Glauber dynamics of a soft Widom–Rowlinson mixture on the sawtooth chain

Every site of the sawtooth chain (each base site has 2 base bonds and 2 slanted bonds; each tip site has 2 slanted bonds) has a particle A or B, or none (0). A configuration's weight has a factor 0 per base bond that joins A to B, 1/4 per slanted bond that joins A to B, 2/3 per particle on base sites and 1/2 per particle on tip sites. At rate 1 each site is redrawn given the rest. Bound the generator's least nonzero decay rate Δ, for all large periodic systems whose length is a multiple of 6 cells.

All bounds and ranges are rounded outwards (lower limits down, upper ones up). The percentage width comes from the printed bounds.

Dobrushin's bound. A one-site difference between two coupled copies heals at rate 1. It spreads to a neighbour no faster than its influence, the total variation by which it changes that neighbour's law. So Δ ≥ 1 − Σ influence. Throughout, outside neighbours are treated as independent, even if shared or adjacent, which only adds cases. A site's law, as one neighbour (the partner) changes, with one row for each value of its odds, up to symmetry:
other neighbours | odds A:0:B without the partner | odds if the partner is A, 0, B | influence
base site, base bond (largest only):
base 0, slanted AB | 1:6:1 | 1:6:0, 1:6:1, 0:6:1 | 1/7
base 0, slanted 00 | 2:3:2 | 2:3:0, 2:3:2, 0:3:2 | 2/5
base 0, slanted A0 | 4:6:1 | 2:3:0, 4:6:1, 0:6:1 | 2/5
base 0, slanted AA | 16:24:1 | 2:3:0, 16:24:1, 0:24:1 | 2/5
base A, slanted AA | 2:3:0 | 2:3:0, 2:3:0, 0:1:0 | 2/5
base site, slanted bond:
base AB, slanted A | 0:1:0 | 0:1:0, 0:1:0, 0:1:0 | 0
base 00, slanted 0 | 2:3:2 | 4:6:1, 2:3:2, 1:6:4 | 3/11
base 00, slanted A | 4:6:1 | 16:24:1, 4:6:1, 1:6:1 | 87/328
base AA, slanted B | 1:6:0 | 1:6:0, 1:6:0, 1:24:0 | 18/175
base AA, slanted A | 2:3:0 | 2:3:0, 2:3:0, 1:6:0 | 9/35
tip site, slanted bond:
slanted 0 | 1:2:1 | 4:8:1, 1:2:1, 1:8:4 | 3/13
slanted A | 4:8:1 | 16:32:1, 4:8:1, 1:8:1 | 111/490
Here weighting base and tip sites 7:4 multiplies each term by the neighbour's weight over the site's, and 1 − max(2·2/5 + (8/7)·3/13, (7/2)·3/11) is about −0.064, so it fails.

Pairs. Minus the generator is a sum H of projectors hₓ = 1 − (conditional average over site x), which commute unless adjacent, so H² ≥ H + Σ{h,h′} over bonds. Also {h,h′} ≥ −c(th + h′/t) for any t > 0, with c the two sites' maximal correlation given the rest. The largest distinct values:
bond | their odds without each other | joint weights | c²
base | 2:3:0, 1:6:4 | [[2,12,0], [3,18,12], [0,0,0]] | 8/55
base | 2:3:0, 1:24:16 | [[2,48,0], [3,72,48], [0,0,0]] | 32/205
base | 2:3:0, 0:3:2 | [[0,2,0], [0,3,2], [0,0,0]] | 4²/(2·5·5·2) = 4/25
base | 16:24:1, 1:24:16 | [[2,48,0], [3,72,48], [0,3,2]] | 0.153
slanted | 2:3:0, 1:8:4 | [[2,16,2], [3,24,12], [0,0,0]] | 0.0534
slanted | 4:6:1, 1:2:1 | [[16,32,4], [24,48,24], [1,8,4]] | 0.0480
slanted | 4:6:1, 1:8:4 | [[16,128,16], [24,192,96], [1,32,16]] | 0.0513
slanted | 2:3:2, 1:2:1 | [[4,8,1], [6,12,6], [1,8,4]] | 9/143
So c ≤ 2/5 on base bonds and 0.2509 on slanted bonds. Then weighting base and tip sites 2:1 multiplies each term by the neighbour's weight over the site's, and 1 − max(2·2/5 + 1·0.2509, 4·0.2509) is about −0.051, so it fails.

The coefficient of h may depend on the other sites, which h leaves alone. An exact check shows {h,h′} + ah + a′h′ ≥ 0 with these a, listed by the site's odds without its partner, for partner A, 0, B (a dash where h vanishes):
base site, base bond: 2:3:0 → 0.386, 0.401, –; 16:24:1 → 0.372, 0.394, −0.161; 4:6:1 → 0.454, 0.366, −0.102; 2:3:2 → 0.535, 0.353, 0.535; 1:6:0 → 0.035, 0.173, –; 1:24:0 → −0.039, 0.083, –; 1:6:1 → 0.191, 0.137, 0.191; 1:6:4 → −0.102, 0.366, 0.454; 1:24:16 → −0.161, 0.394, 0.372; 0:24:1 → –, 0.083, −0.039; 0:6:1 → –, 0.173, 0.035; 0:3:2 → –, 0.401, 0.386
base site, slanted bond: 2:3:0 → 0.084, 0.002, 0.759; 1:6:0 → −0.182, 0.112, 0.509; 4:6:1 → 0.077, 0.067, 0.334; 2:3:2 → 0.143, 0.118, 0.143; 1:6:4 → 0.334, 0.067, 0.077; 0:6:1 → 0.509, 0.112, −0.182; 0:3:2 → 0.759, 0.002, 0.084
tip site, slanted bond: 4:8:1 → 0.47, 0.393, 1.001; 1:2:1 → 0.547, 0.47, 0.547; 1:8:4 → 1.001, 0.393, 0.47
Over its bonds, a site's a add up, in some of the tightest cases, to 0.401 + 0.535 + 2·0.002 = 0.94 amid base A0, slanted 00 (base); 2·0.366 + 0.067 + 0.143 = 0.942 amid base 00, slanted A0 (base); 2·0.353 + 2·0.118 = 0.942 amid base 00, slanted 00 (base); 2·0.366 + 0.143 + 0.067 = 0.942 amid base 00, slanted 0B (base); 0.535 + 0.401 + 2·0.002 = 0.94 amid base 0B, slanted 00 (base); 0.393 + 0.547 = 0.94 amid slanted A0 (tip); 2·0.47 = 0.94 amid slanted 00 (tip). Leaving out cases in which two neighbours exclude each other, the largest possible sum is 0.942, so Δ ≥ 0.058.

Clusters. A semidefinite program shares the products in H² among the bonds and the connected sets of k sites, so that each set's Σb{h,h′} + Σah is ≥ 0 for every boundary. Then Δ ≥ 1 − Σa, summed over the sets that contain a site, amid neighbours that do not exclude each other.
k | shapes | boundary cases | Δ ≥ (each a constant) | Δ ≥ (each a depends on the neighbours) | unknowns in the latter | seconds
2 | 2 | 102 | fails (≈ −0.042) | 0.0608 | 60 | 0.2
3 | 4 | 874 | 0.142 | 0.224 | 302 | 6
Without the positive products of non-neighbours, k = 3 gives 0.189.

Upper bound. Δ ≤ ⟨H²⟩/⟨H⟩ for any test function. Take Σεₓuₓ, with u = 1, 0, −1 on A, 0, B and ε of one sign, of size 2:1 on base and tip sites. With dₓ = hₓuₓ, the ratio is 1 + 2Σ_bonds Re(ε*ε′)⟨dd′⟩/Σ_sites |ε|²⟨d²⟩. Each average lies between its extremes over all boundary conditions of a surrounding patch:
patch | ⟨d²⟩ base | ⟨d²⟩ tip | ⟨dd′⟩ base | ⟨dd′⟩ slanted | Δ ≤
7 sites (0.04 s) | 0.261 to 0.328 | 0.375 to 0.387 | −0.0819 to −0.0536 | −0.0643 to −0.0492 | 0.516
10 sites (0.08 s) | 0.274 to 0.286 | 0.382 to 0.386 | −0.0646 to −0.0559 | −0.0557 to −0.0525 | 0.434
12 sites (0.3 s) | 0.28 to 0.285 | 0.383 to 0.385 | −0.0614 to −0.0588 | −0.0552 to −0.0539 | 0.409
Per cell, the last is 1 + (−8·0.0588 − 8·0.0539)/(4·0.285 + 0.385). So 0.224 ≤ Δ ≤ 0.409, a width of 45% of the upper bound.